A Landau-level droplet of eight spin-polarized fermions at L = 65 with V₁ and V₃ repulsion: bounds from smaller clusters

Eight spin-polarized fermions in the plane are restricted to one Landau level, with orbitals of angular momentum 0, 1, 2, … and total angular momentum L = 65, which leaves 6,630 states. A pair of relative angular momentum m (odd) has the energy V_m = 1 at m = 1, 0.5 at m = 3 and 0 beyond. Bound the least interaction energy E.

Bounds are rounded outwards (lower ones down, upper ones up), the certificate's constant down, and the first term of each S(x) up. Gaps come from the printed numbers.

The energy is Σ V_m n_m, where n_m ≥ 0 is the mean number of pairs with that m, so conditions on the n_m bound it from below. The m of the 28 pairs sum to 8/2 times the part of L that isn't in the centre of mass, so Σ m n_m ≤ 8·65/2 = 260, a mean m ≤ 65/7. That allows n₅ = 28, so it gives only E ≥ 0.

The guiding-centre structure factor at wave number √x is a mean square. Averaged over directions, that says S(x) = 4 exp(x/2) + Σ n_m L_m(x) ≥ 0, with Laguerre's L_m. With the first term rounded up, that optimum has S(0.7) ≈ 5.68 + 28·(−0.573) ≈ −10.4. Imposing it at 19 points up to x = 5 gives 1.42, at n₁ ≈ 1.42, n₅ ≈ 16.38, n₁₅ ≈ 2.09, n₁₇ ≈ 4.37 and n₁₉ ≈ 3.74 (rounded afterwards). The rounded certificate is V_m ≥ 0.5263 − 0.02765 m + 0.8627 L_m(0.4) + 0.2643 L_m(1) + 0.005451 L_m(4) for m = 1, 3, …, 65, so E ≥ 28·0.5263 − 0.02765·260 − 0.8627·4.89 − 0.2643·6.6 − 0.005451·29.56 ≥ 1.42.

Clusters give another bound. Let e_k(M) be the least energy of k particles with angular momentum M. Any k of the eight have the same energy per pair as the whole, and a mean internal M ≤ 65(k − 1)/7, so the lower convex hull of e_k over all M ≤ 65 bounds that energy. Only M near the mean are listed, but the hull also takes in the others, bounded by diagonalization or by the hull for k − 1.
k = 3, mean M ≤ 130/7: the bound on e₃(15) is already 0, so there is no gain.
k = 4, mean M ≤ 195/7: for M = 23 to 32, e₄ ≥ 0.3893, 0.3893, 0.3893, 0.1125, 0.1125, 0.1092, 0.1092, 0, 0, 0. The hull rests on M = 26 and 30, so E ≥ (28/6)·[(15/28)·0.1125 + (13/28)·0] ≥ 0.28.

From above, the best single configuration, in the orbitals 0, 1, 8, 9, 10, 11, 12, 14, has n₁, n₃, …, n₁₅ ≈ 3.09, 4.51, 4.45, 3.87, 2.72, 1.56, 1.14, 1.15 and, from all its unrounded n_m, E ≤ 5.35. Diagonalization gives 2.27, 3.91, 6.11, 3.95, 2.26, 1.50, 1.34, 1.38 and E ≤ 4.23, with one unit of L in the centre of mass.
bound | largest matrix | E ≥ | gap/4.23 | time
pairs | 1 | 0.00 | 100% | –
pairs and S(x) | 1 | 1.42 | 66% | 0.1 s
k = 3 | 44 | 0.00 | 100% | 20 ms
k = 4 | 206 | 0.28 | 93% | 60 ms

For L = 62 to 67, the best of these methods, rerun at each L (reaching k = 5, 5, 5, 4, 4 and 4, with clusters capped at 1,600 states), put E in [2.03, 4.78], [1.90, 4.59], [1.77, 4.23], [1.42, 4.23], [1.31, 4.14], [1.20, 3.98].